Consistent marginals for the spin-(1, ½) Heisenberg comb

Each cell n ∈ ℤ has spins aₙ and bₙ of lengths 1 and ½ (ħ = 1), and

H = Σₙ [aₙ·aₙ₊₁ + aₙ·bₙ].

Bound the ground-state energy per cell, e, by requiring a cluster's density matrix to look translation invariant.

Gaps and percentages come from the printed, rounded numbers, unless stated otherwise.

On the consecutive sites b₁, a₂, b₂, a₃, b₃, a₄ (written b₁…a₄), sharing each term equally among its copies gives

K = (1/2) (a₂·a₃ + a₃·a₄ + a₂·b₂ + a₃·b₃),

whose translates add up to H. The lowest sectors of K begin at −2.182004 for total spin ½ (13 multiplets), −2.182004 for 3/2 (17) and −1.585 for 5/2 (12). So e ≥ −2.1821 (bounds are verified and rounded outwards). Averaged over translations, the true state has the same reduced density matrix (marginal) on b₁…a₃ and b₂…a₄, and minimizing ⟨K⟩ under that condition raises the bound to −2.1137. To see what matters, each row below requires one more operator to have the same mean on all its copies in the cluster. Each was picked for its gain and simplicity, from up to 13 tried at that step. Any last rows that gained almost nothing are left out.

operator | copies' means in the previous optimal density matrix | e ≥ | part of the full gain so far | lost if only this row is dropped (from unrounded values)
bₙ·aₙ₊₁ | −0.14, 0.43, 0.50 | −2.1352 | 69% | 6%
aₙ·bₙ | −0.90, −0.68 | −2.1166 | 96% | 29%
bₙ·aₙ₊₂ | −0.387, −0.457 | −2.1152 | 98% | 2%

The multipliers of these conditions add terms that cancel between translates. Rounded, they give the certificate

K′ = 0.5 a₂·a₃ + 0.5 a₃·a₄ + 0.2 a₂·b₂ + 0.8 a₃·b₃ − 0.2 b₁·a₂ − 0.2 b₂·a₃ + 0.4 b₃·a₄ + 0.1 b₁·a₃ − 0.1 b₂·a₄.

The lowest sectors of K′ begin at −1.990 for total spin ½, −2.117103 for 3/2 and −1.840 for 5/2. So e ≥ −2.1172. The last row's −2.1152 uses the multipliers before rounding, and the full −2.1137 uses all the conditions, in separate certificates.

On b₁…b₄, equal shares give −2.2006, and equal marginals on b₁…b₃ and b₂…b₄ give −2.1013.

operator | copies' means in the previous optimal density matrix | e ≥ | part of the full gain so far | lost if only this row is dropped (from unrounded values)
aₙ·bₙ | −0.92, −0.60, −0.92 | −2.1386 | 62% | 48%
bₙ·aₙ₊₁ | −0.24, 0.47, 0.47 | −2.1146 | 87% | 22%
bₙ·bₙ₊₁ | −0.30, −0.26, −0.19 | −2.1049 | 96% | 10%
bₙ·bₙ₊₂ | 0.182, 0.202 | −2.1031 | 98% | 2%

Rounded, the multipliers of these conditions give

K″ = 0.5 a₂·a₃ + 0.5 a₃·a₄ + 0.16 a₂·b₂ + 0.73 a₃·b₃ + 0.11 a₄·b₄ − 0.54 b₁·a₂ + 0.54 b₃·a₄ − 0.17 b₁·b₂ − 0.01 b₂·b₃ + 0.18 b₃·b₄ − 0.16 b₁·b₃ + 0.16 b₂·b₄.

The lowest sectors of K″ begin at −2.051 for total spin 0, −2.1091 for 1 and −2.105 for 2. So e ≥ −2.1091. The last row's −2.1031 uses the multipliers before rounding, and the full −2.1013 uses all the conditions, in separate certificates.

Matrix-product states of bond dimension χ give e ≤ −1.927 (χ = 2), −1.991 (χ = 4), −2.017 (χ = 8), −2.021 (χ = 16) and −2.022 (χ = 32). The best product state found has −1.500, so the correlation energy is about 0.522. The table's three lower bounds impose no condition, equal means for the terms of H, and equal marginals. The gap from the third to −2.022 is given relative to the correlation energy.

best cluster tried of each length | states | no condition | terms of H | marginals | gap | time
a₁b₁a₂ | 18 | −2.5 | −2.5 | −2.5 | 92% | 0.4 s
a₁…b₂ | 36 | −2.5 | −2.5 | −2.5 | 92% | 0.04 s
a₁…a₃ | 108 | −2.1821 | −2.142 | −2.141 | 23% | 0.09 s
b₁…a₄ | 216 | −2.1821 | −2.142 | −2.1137 | 18% | 0.1 s
b₁…b₄ | 432 | −2.2006 | −2.1386 | −2.1013 | 15% | 0.2 s
a₁…b₄ | 1296 | −2.178 | −2.1141 | −2.1013 | 15% | 0.4 s
a₁…a₅ | 3888 | −2.115 | −2.070 | −2.060 | 7.3% | 8 s

Hence −2.060 ≤ e ≤ −2.022. The lower bound comes from the marginals on a₁…a₅, by a separate certificate that is not printed. On a₁…a₅, operators outside H close 21% of the gap left at −2.070.

uncertified mean | optimum on 6 spins | on 9 | trial state
aₙ·aₙ₊₁ | −1.252 | −1.211 | −1.184
aₙ·bₙ | −0.862 | −0.849 | −0.838
bₙ·aₙ₊₁ | 0.446 | 0.447 | 0.434
bₙ·aₙ₊₂ | −0.417 | −0.398 | −0.352

The optimum has entropy 2.02 bits on b₁…a₄ but 2.45 on b₁…a₃, a drop that no translation-invariant state can have. On a₁…a₅ the drop is 0.53 bits.